Testing a trial state with one node for a three-term power-law potential in three dimensions

(a) A particle in three dimensions has H = −∇² + V with V = 4r² + 2r + 10/r² (ħ²/2m = 1). E₀ < E₁ < … are its levels with angular momentum ℓ = 1. Writing ψ = rYf(r), with Y a spherical harmonic, makes f a radial function in 5 dimensions, with ∇²f = f″ + 4f′/r and weight r⁴. The state f = (r − 5/4)φ with φ = r⁶ e^(−6r) has as many nodes as the eigenfunction of E₁, and mean energy C. Prove or refute the claim E₁ ≤ C.
(b) A particle in three dimensions has H = −∇² + V with V = 4r² + 2r + 14/r² (ħ²/2m = 1). E₀ < E₁ < … are its levels with angular momentum ℓ = 2. Writing ψ = r²Yf(r), with Y a spherical harmonic, makes f a radial function in 7 dimensions, with ∇²f = f″ + 6f′/r and weight r⁶. The state f = (r − 4/3)φ with φ = r⁶ e^(−6r) has as many nodes as the eigenfunction of E₁, and mean energy C. Prove or refute the claim E₁ ≤ C.

Bounds are rounded outwards (lower ones down, upper ones up), and C is rounded towards E₁. Gaps and percentages come from the rounded numbers as printed.

(a) The variational principle covers the trial state only if it is orthogonal to the exact lowest state. Here f′/φ = −6r + 29/2 − 15/(2r). Averaging over the normalized φ², ⟨rⁿ⁺¹⟩/⟨rⁿ⟩ = (n + 17)/12, so ⟨1/r²⟩ = 3/5, ⟨1/r⟩ = 3/4, ⟨r⟩ = 17/12, ⟨r²⟩ = 17/8, ⟨r³⟩ = 323/96 and ⟨r⁴⟩ = 1615/288. Then
  norm = ⟨r² − 5r/2 + 25/16⟩ = 17/8 − 85/24 + 25/16 = 7/48
  kinetic = ⟨36r² − 174r + 1201/4 − 435/(2r) + 225/(4r²)⟩ = 153/2 − 493/2 + 1201/4 − 1305/8 + 135/4 = 7/8
  potential = ⟨4r⁴ − 8r³ + 5r²/4 + 25r/8 + 10 − 25/r + 125/(8r²)⟩ = 1615/72 − 323/12 + 85/32 + 425/96 + 10 − 75/4 + 75/8 = 29/9
so C = (7/8 + 29/9)/(7/48) = 590/21 < 28.10.

The isotonic potential V₀ = 4r² + 70/(9r²) has levels eₙ = 2(4n + 25/3). Since
  r²(V − V₀ − 31/8) = 2r³ − 31r²/8 + 20/9 = 2r(r − 5/4)² + (9/8)(r − 25/18)² + 5/96 ≥ 0
min–max gives E₁ ≥ 74/3 + 31/8 = 685/24. That exceeds C, so the claim is false.

A second Ritz value is always an upper bound. Take φ = r⁶ e^(−6r) and the orthogonal χ = (r − 17/12)φ. Matrix elements are taken as (g, Hh) = ∫(g′h′ + Vgh). Averaging over the normalized φ², ⟨rⁿ⁺¹⟩/⟨rⁿ⟩ = (n + 17)/12, so ⟨1/r²⟩ = 3/5, ⟨1/r⟩ = 3/4, ⟨r⟩ = 17/12, ⟨r²⟩ = 17/8, ⟨r³⟩ = 323/96 and ⟨r⁴⟩ = 1615/288. Then
  (φ, Hφ) = ⟨4r² + 2r + 36 − 72/r + 46/r²⟩ = 17/2 + 17/6 + 36 − 54 + 138/5 = 314/15
  (φ, Hχ) = ⟨4r³ − 11r²/3 + 199r/6 − 129 + 154/r − 391/(6r²)⟩ = 323/24 − 187/24 + 3383/72 − 129 + 231/2 − 391/10 = 19/360
  (χ, Hχ) = ⟨4r⁴ − 28r³/3 + 1381r²/36 − 13103r/72 + 1409/4 − 1751/(6r) + 6647/(72r²)⟩ = 1615/72 − 2261/72 + 23477/288 − 222751/864 + 1409/4 − 1751/8 + 6647/120 = 1889/540
  ‖χ‖² = ⟨r² − 17r/6 + 289/144⟩ = 17/8 − 289/72 + 289/144 = 17/144
The Ritz values solve (E − 314/15)(E − 7556/255) = 361/15300, so E₀ ≤ 2149/85 − √((1109/255)² + 361/15300) < 20.94 and E₁ ≤ 2149/85 + √((1109/255)² + 361/15300) < 29.64.

So 28.54 ≤ E₁ ≤ 29.64, a gap of 13% of the spacing E₁ − E₀ (8.49). Numerically (uncertified) E₁ ≈ 29.350. On the same scale the lower bound misses it by 9.5%, and the upper by 3.4%.

(b) Here f′/φ = −6r + 15 − 8/r. Averaging over the normalized φ², ⟨rⁿ⁺¹⟩/⟨rⁿ⟩ = (n + 19)/12, so ⟨1/r²⟩ = 8/17, ⟨1/r⟩ = 2/3, ⟨r⟩ = 19/12, ⟨r²⟩ = 95/36, ⟨r³⟩ = 665/144 and ⟨r⁴⟩ = 7315/864. Then
  norm = ⟨r² − 8r/3 + 16/9⟩ = 95/36 − 38/9 + 16/9 = 7/36
  kinetic = ⟨36r² − 180r + 321 − 240/r + 64/r²⟩ = 95 − 285 + 321 − 160 + 512/17 = 19/17
  potential = ⟨4r⁴ − 26r³/3 + 16r²/9 + 32r/9 + 14 − 112/(3r) + 224/(9r²)⟩ = 7315/216 − 8645/216 + 380/81 + 152/27 + 14 − 224/9 + 1792/153 = 27469/5508
so C = (19/17 + 27469/5508)/(7/36) = 33625/1071 < 31.40.

The isotonic potential V₀ = 4r² + 39/(4r²) has levels eₙ = 2(4n + 10). Since
  r²(V − V₀ − 24/5) = 2r³ − 24r²/5 + 17/4 = (r − 8/5)²(2r + 8/5) + 77/500 ≥ 0
min–max gives E₁ ≥ 28 + 24/5 = 164/5. That exceeds C, so the claim is false.

Take φ = r⁸ e^(−7r) and the orthogonal χ = (r − 23/14)φ. Averaging over the normalized φ², ⟨rⁿ⁺¹⟩/⟨rⁿ⟩ = (n + 23)/14, so ⟨1/r²⟩ = 14/33, ⟨1/r⟩ = 7/11, ⟨r⟩ = 23/14, ⟨r²⟩ = 138/49, ⟨r³⟩ = 1725/343 and ⟨r⁴⟩ = 22425/2401. Then
  (φ, Hφ) = ⟨4r² + 2r + 49 − 112/r + 78/r²⟩ = 552/49 + 23/7 + 49 − 784/11 + 364/11 = 13674/539
  (φ, Hχ) = ⟨4r³ − 32r²/7 + 320r/7 − 399/2 + 270/r − 897/(7r²)⟩ = 6900/343 − 4416/343 + 3680/49 − 399/2 + 1890/11 − 598/11 = 2253/7546
  (χ, Hχ) = ⟨4r⁴ − 78r³/7 + 2608r²/49 − 27597r/98 + 2473/4 − 4094/(7r) + 20631/(98r²)⟩ = 89700/2401 − 134550/2401 + 359904/2401 − 634731/1372 + 2473/4 − 4094/11 + 6877/77 = 104740/26411
  ‖χ‖² = ⟨r² − 23r/7 + 529/196⟩ = 138/49 − 529/98 + 529/196 = 23/196
The Ritz values solve (E − 13674/539)(E − 418960/12397) = 5076009/6681983, so E₀ ≤ 366731/12397 − √((52229/12397)² + 5076009/6681983) < 25.28 and E₁ ≤ 366731/12397 + √((52229/12397)² + 5076009/6681983) < 33.89.

So 32.80 ≤ E₁ ≤ 33.89, a gap of 13% of the spacing E₁ − E₀ (8.44). Numerically (uncertified) E₁ ≈ 33.629. On the same scale the lower bound misses it by 9.8%, and the upper by 3.1%.